Three protons and three neutrons in the 0g9/2 shell with a delta force: bounds on the lowest I = 3, T = 0 level

Three protons and three neutrons occupy one j = 9/2 orbit, a finite basis of 20 states, as in the simplest model of ⁸⁶Tc on a ⁸⁰Zr core. In MeV,
H = −2 n₀ − 0.52 n₁ − 0.48 n₂ − 0.22 n₃ − 0.25 n₄ − 0.18 n₅ − 0.15 n₆ − 0.2 n₇ − 0.08 n₈ − 0.36 n₉,
where n_J counts the pairs of angular momentum J = 0, …, 9 (isospin 1 for even J, 0 for odd). The pair energies are those of an attractive contact force whose spin-triplet strength is 0.5 times its singlet strength, scaled and rounded. Bound E, the lowest of the 24 levels with total spin I = 3 and isospin T = 0.

Bounds are rounded outwards (lower ones down, upper ones up), and the certificate's collected terms down. Gaps and percentages come from the printed numbers.

⟨H⟩ depends only on the mean n_J ≥ 0, so minimizing it under any conditions that every state obeys bounds E from below. There are 6·5/2 = 15 pairs, so E ≥ 15·(−2) = −30. Written as a sum over pairs, T² fixes Y = n₀ + n₂ + n₄ + n₆ + n₈ at T(T + 1)/2 + 3·6·4/8 = 9. Likewise I² fixes X = 2 n₁ + 6 n₂ + 12 n₃ + 20 n₄ + 30 n₅ + 42 n₆ + 56 n₇ + 72 n₈ + 90 n₉ at I(I + 1) + 6·4·j(j + 1) = 12 + 594 = 606. These sum rules give −18.40, at n₀ = 97/12, n₈ = 11/12 and n₉ = 6.

The square of the rank-k multipole operator (k = 2, …, 9) can't be negative. Recoupled into pairs, it is G_k = 6 + 2 Σ R_k(J) n_J ≥ 0, with R_k(J) = −10(−1)^J{9/2 9/2 J; 9/2 9/2 k} (a 6j symbol). The isovector one (k ≥ 1) is G′_k = 18 + 2 (Σ_(J even) − 3 Σ_(J odd)) R_k(J) n_J ≥ 0. The SO(5) quasi-spin Casimir gives n₀ = [(6 − v)(20 − v)/4 + t(t + 1)]/10 at seniority v and reduced isospin t. State counting allows (v, t) = (2, 0), (4, 1) and (6, 0), with n₀ = 9/5, 1 and 0, so n₀ ≤ 9/5.

Of these 18 inequalities the minimum violates eight. Each step imposes the violated one that raises the bound most. Only the closest runners-up are named, and bounds come from the unrounded minima.
1. Imposing n₀ ≤ 9/5 gives E ≥ −9.08, at n₀ = 9/5, n₂ = 377/55, n₈ = 19/55 and n₉ = 6. In its place, G₅ (which was −10) would give −12.80, G₉ (which was −10) would give −12.96 and G₇ (which was −10) would give −13.47.
2. G′₁ = 18 − (198 n₀ − 570 n₁ + 174 n₂ − 450 n₃ + 118 n₄ − 234 n₅ + 30 n₆ + 78 n₇ − 90 n₈ + 486 n₉)/99 is −26.8 there. Imposing G′₁ ≥ 0 gives E ≥ −8.38, at n₀ = 9/5, n₁ ≈ 1.88, n₂ ≈ 4.34, n₈ ≈ 2.86 and n₉ ≈ 4.12. In its place, G₉ (which was −5.1) would give −8.47 and G′₃ (which was −1.3) would give −9.00.
3. G₃ = 6 − (6006 n₀ + 4550 n₁ + 2093 n₂ − 555 n₃ − 2429 n₄ − 2709 n₅ − 1120 n₆ + 1568 n₇ + 2940 n₈ − 1764 n₉)/3003 is −3.9 there. Imposing G₃ ≥ 0 gives E ≥ −8.03, at n₀ = 9/5, n₁ ≈ 1.88, n₂ ≈ 2.91, n₆ ≈ 3.15, n₈ ≈ 1.14 and n₉ ≈ 4.12.
4. G′₂ = 18 + (66 n₀ − 174 n₁ + 43 n₂ − 69 n₃ + n₄ + 57 n₅ − 32 n₆ + 96 n₇ − 12 n₈ − 108 n₉)/33 is −1.5 there. Imposing G′₂ ≥ 0 gives E ≥ −8.02, at n₀ = 9/5, n₁ ≈ 1.88, n₂ ≈ 2.54, n₄ ≈ 1.80, n₆ ≈ 0.854, n₈ ≈ 2.01 and n₉ ≈ 4.12.
Now all 18 hold. For a certificate, subtract the conditions with rounded multipliers, collect terms, and give all 15 pairs the lowest coefficient:
H ≥ H − 1.36 (9/5 − n₀) − 0.0434 G′₁ − 0.0942 G₃ − 0.00254 G′₂ − 0.253 (Y − 9) − 0.00477 (X − 606)
≥ 1.3275 − 0.6229 n₀ − 0.6233 n₁ − 0.6230 n₂ − 0.4867 n₃ − 0.6230 n₄ − 0.5151 n₅ − 0.6229 n₆ − 0.3912 n₇ − 0.6228 n₈ − 0.6233 n₉
≥ 1.3275 − 15·0.6233 ≥ −8.03. The unrounded certificate, which isn't printed, proves the stronger −8.02.
Leaving out one group at a time, the linear program falls to −9.46 without seniority, to −8.38 without the odd-rank G_k and to −8.36 without the G′_k, and can spare the even-rank G_k.

Trial states in this sector bound E from above. One of greatest G₂, with n_J ≈ 0.63, 1.11, 3.04, 0.83, 2.00, 0.88, 0.34, 0.19, 2.99, 2.99, gives E ≤ −5.54. The best I = 3, T = 0 vector in 810 determinants (60 ms), with n_J ≈ 1.75, 0.52, 0.92, 1.24, 1.78, 0.78, 2.09, 1.46, 2.45, 1.99, gives E ≤ −6.59. The best vector's excess of 1.44 MeV over −8.03 comes from the certificate's terms (multiplier times value in the unrounded state), led by 0.0434·11.9 for G′₁ (36%), 0.2321·1.46 for n₇ (24%), 0.0942·2.22 for G₃ (15%), 0.1366·1.24 for n₃ (12%) and 0.1082·0.779 for n₅ (6%).

For O of the form a†a†a† (T1) or a†a†a (T2), the three-body terms of O†O + OO† ≥ 0 cancel, which leaves 49 matrix conditions on the n_J, of size ≤ 10. Step 4 violates 16, above all T2 at rank 7/2 and isospin 3/2. That one implies 30 n₀ + 2 n₁ + 23 n₂ + 33 n₃ + 12 n₄ + 54 n₅ + 10 n₆ + 49 n₇ + 32 n₈ − 76 n₉ ≥ 0, where step 4 has −102, and this cut alone gives −7.89. With all 49, a minimum (uncertified) has n_J ≈ 1.80, 1.16, 2.40, 0.50, 1.82, 0.51, 0.48, 0.37, 2.49, 3.46.
conditions | E ≥ | gap | time
sum rules | −18.40 | 398% | <1 ms
linear program | −8.02 | 48% | 2 ms
+ T1 | −8.02 | 48% | 20 ms
+ T2 | −7.61 | 34% | 60 ms
Gaps to the upper bound are shares of the 2.97 MeV of binding below −3.62, the mean energy of all T = 0 states. So −7.61 ≤ E ≤ −6.59 MeV, with the lower bound from the T2 row, whose own certificate isn't printed.

Nearby spins have these numbers of levels, two lower bounds and upper bound.
I | levels | linear program | + T1, T2 | E ≤
1 | 13 | −8.07 | −7.66 | −6.69
2 | 10 | −6.96 | −6.53 | −5.63
3 | 24 | −8.02 | −7.61 | −6.59
4 | 19 | −6.90 | −6.46 | −5.55
5 | 28 | −7.94 | −7.52 | −6.59
6 | 24 | −6.79 | −6.35 | −5.60
7 | 30 | −7.81 | −7.38 | −6.59
8 | 22 | −6.65 | −6.19 | −5.81
The lowest T = 0 level lies at or below −6.69. Run on all 20 possible spins, listed or not, the linear program leaves I = 1, 2, 3, 4, 5, 6, 7 or 9 for it, the least bound among the rest being −6.65 at I = 8. Adding T1 and T2 leaves I = 1, 3, 5, 7 or 9, the least bound among the rest being −6.53 at I = 2.